First hole band in a continuum model of twisted bilayer MoS₂ at 1.5°, with a 2 meV bias

Take a moiré period of 12.1 nm and a mass of 0.55 mₑ, rounded so that a wave p = (h, j), in reciprocal vectors 60° apart, costs 25|p|² = 25(h² + hj + j²) meV. Summing over g = (1, 0), (−1, 1), (0, −1), and with illustrative couplings, one valley's holes see −30 Σ cos(g·r + 108°) + 1 in layer 1 and −30 Σ cos(g·r − 108°) − 1 in layer 2. Tunnelling out of layer 2 multiplies by −9 Σ exp(iq·r), over q = (−1/3, −1/3), (2/3, −1/3), (−1/3, 2/3). Bloch vector k has p = k + G + K in layer 1 and k + G − K in layer 2, with K = (1/3, 1/3). G is any reciprocal vector. With bands E₁(k) ≤ E₂(k) ≤ …, bound the first one's width W and the gap Δ = min E₂ − max E₁, and test whether the band is topological.

Bounds not marked as approximate are rounded outwards (lower ones down, upper ones up), scaled squared distances up and margins down. Percentages and bounds on W and Δ come from the printed numbers.

The potential is at least −89.1 and the tunnelling at most 27 in norm, so H ≥ 25|p|² − 116.1. Using that on the waves beyond a cutoff, in the Schur complement, gives a lower matrix to set against Ritz's. At Γ and ±K, combine each wave with its turns by 120°, which takes (1, 0) to (−1, 1), and by 240°, weighted by 1, ωᵐ and ω²ᵐ, with ω = exp(2πi/3). H conserves this rotation index m, and the waves with |p|² ≤ 1/3 give these small matrices:

k | m | layer: diagonal entry | size of coupling | lowest level ≤ | with more waves
Γ | 0 | 1: 25/3 + 1 − 30 cos 108° ≈ 18.604; 2: 25/3 − 1 − 30 cos 108° ≈ 16.604 | 18 | −0.423 | [−11.505, −11.504]
Γ | 1 | 1: 25/3 + 1 − 30 cos 228° ≈ 29.407; 2: 25/3 − 1 − 30 cos 228° ≈ 27.407 | 9 | 19.352 | [−12.700, −12.699]
Γ | 2 | 1: 25/3 + 1 − 30 cos 348° ≈ −20.011; 2: 25/3 − 1 − 30 cos 348° ≈ −22.011 | 9 | −30.066 | [−46.403, −46.402]
K | 0 | 1: 25/3 + 1 − 30 cos 108° ≈ 18.604; 2: −1 | 9√3 | −9.612 | [−46.227, −46.226]
K | 1 | 1: 25/3 + 1 − 30 cos 348° ≈ −20.011 | – | −20.011 | [−44.120, −44.119]
K | 2 | 1: 25/3 + 1 − 30 cos 228° ≈ 29.4073 | – | 29.408 | [−10.835, −10.834]
−K | 0 | 1: 1; 2: 25/3 − 1 − 30 cos 108° ≈ 16.604 | 9√3 | −8.629 | [−44.266, −44.265]
−K | 1 | 2: 25/3 − 1 − 30 cos 348° ≈ −22.011 | – | −22.011 | [−46.093, −46.092]
−K | 2 | 2: 25/3 − 1 − 30 cos 228° ≈ 27.4073 | – | 27.408 | [−10.894, −10.893]

In the whole zone |k| ≤ 1/√3, and one lower matrix serves for all levels below −42 if the omitted waves lie higher:

waves | omitted waves at least | upper − lower for E₁ and E₂ at the corners
24 | 25(√(13/3) − 1/√3)² − 116.1 ≈ −60 | no bound
42 | 25(√(19/3) − 1/√3)² − 116.1 ≈ −22 | up to about 13
72 | 25(√(31/3) − 1/√3)² − 116.1 ≈ 58 | up to about 0.099
108 | 25(√(49/3) − 1/√3)² − 116.1 ≈ 184 | up to about 0.0013
180 | 25(√(76/3) − 1/√3)² − 116.1 ≈ 380 | up to about 1.6×10⁻⁶

The rotations and a mirror with complex conjugation leave 1/6 of the zone, a triangle with corners Γ = (0, 0), K′ = (2/3, −1/3) and K = (1/3, 1/3) (K′ is equivalent to −K). Cut it into cells, and let μ ≤ E₁ be the lower matrix's least eigenvalue. For any point c, μ − 25|k − c|² is concave in k, so its least value at the corners bounds the whole cell. With rounded entries, four triangles give E₁ ≥ −47.853:

corners | μ there | c | 25 × squared distance to c | least difference
Γ, (1/3, −1/6), (1/6, 1/6) | −46.403, −46.262, −46.301 | (0.16, 0) | 0.640, 0.724, 0.724 | −47.043
(1/6, 1/6), (1/3, −1/6), K | −46.301, −46.262, −46.227 | (0.33, 0.08) | 0.501, 1.501, 1.626 | −47.853
(1/3, −1/6), (1/2, 0), K | −46.262, −46.195, −46.227 | (0.33, 0.08) | 1.501, 0.543, 1.626 | −47.853
(1/3, −1/6), K′, (1/2, 0) | −46.262, −46.093, −46.195 | (0.49, −0.16) | 0.641, 0.766, 0.683 | −46.903

From above, freeze each cell's lowest state at its centre. Its energy is convex in k, so the corners prove E₁ ≤ −44.566:

corners | frozen state's energy there
Γ, (1/3, −1/6), (1/6, 1/6) | −45.748, −45.609, −45.630
(1/6, 1/6), (1/3, −1/6), K | −46.075, −44.684, −44.566
(1/3, −1/6), (1/2, 0), K | −44.618, −45.953, −44.629
(1/3, −1/6), K′, (1/2, 0) | −45.529, −45.354, −45.483

E₂ is bounded from below like E₁, after adding to the lower matrix a large multiple of the projector on the centre's lowest state, which has rank one. Conversely, E₁ ≤ −46.40252 at Γ, E₁ ≥ −46.09215 at K′ and E₂ ≤ −44.26541 at K′, so Δ ≤ 1.82674 and W ≥ 0.31037. The slack is the distance to that, as a share of it. Now bisect the worst cell repeatedly, each half keeping its parent's bound if that is better. Here the corner values and distances aren't rounded.

triangles, at most | min E₁ ≥ | max E₁ ≤ | min E₂ ≥ | W ≤ | slack | time
4 | −47.807 | −44.566 | −45.681 | 3.241 | 944% | 0.8 s
16 | −46.725 | −45.716 | −44.511 | 1.009 | 225% | 3.7 s
64 | −46.408 | −46.068 | −44.267 | 0.340 | 9.5% | 15 s
256 | −46.40253 | −46.09214 | −44.26542 | 0.31039 | 0.0064% | 63 s

So 0.31037 ≤ W ≤ 0.31039 and 1.82672 ≤ Δ ≤ 1.82674 meV. The band is isolated, with Δ/W ≥ 5.8, and has m = 2, 0 and 1 at Γ, K and −K. Up to sign, their sum is the Chern number modulo 3, so that is a multiple of 3, perhaps zero.

As the tunnelling varies from its 9 meV, these are the lowest state's m and the least margin by which it lies below the next:

tunnelling | Γ | K | −K
2 | 2, by 2.0 | 0, by 2.0 | 1, by 1.9
5 | 2, by 2.2 | 0, by 2.0 | 1, by 1.9
12 | 2, by 3.0 | 0, by 2.1 | 1, by 1.7
30 | 2, by 6.2 | 0, by 5.2 | 0, by 2.6

So bands 1 and 2 touch at −K between 12 and 30.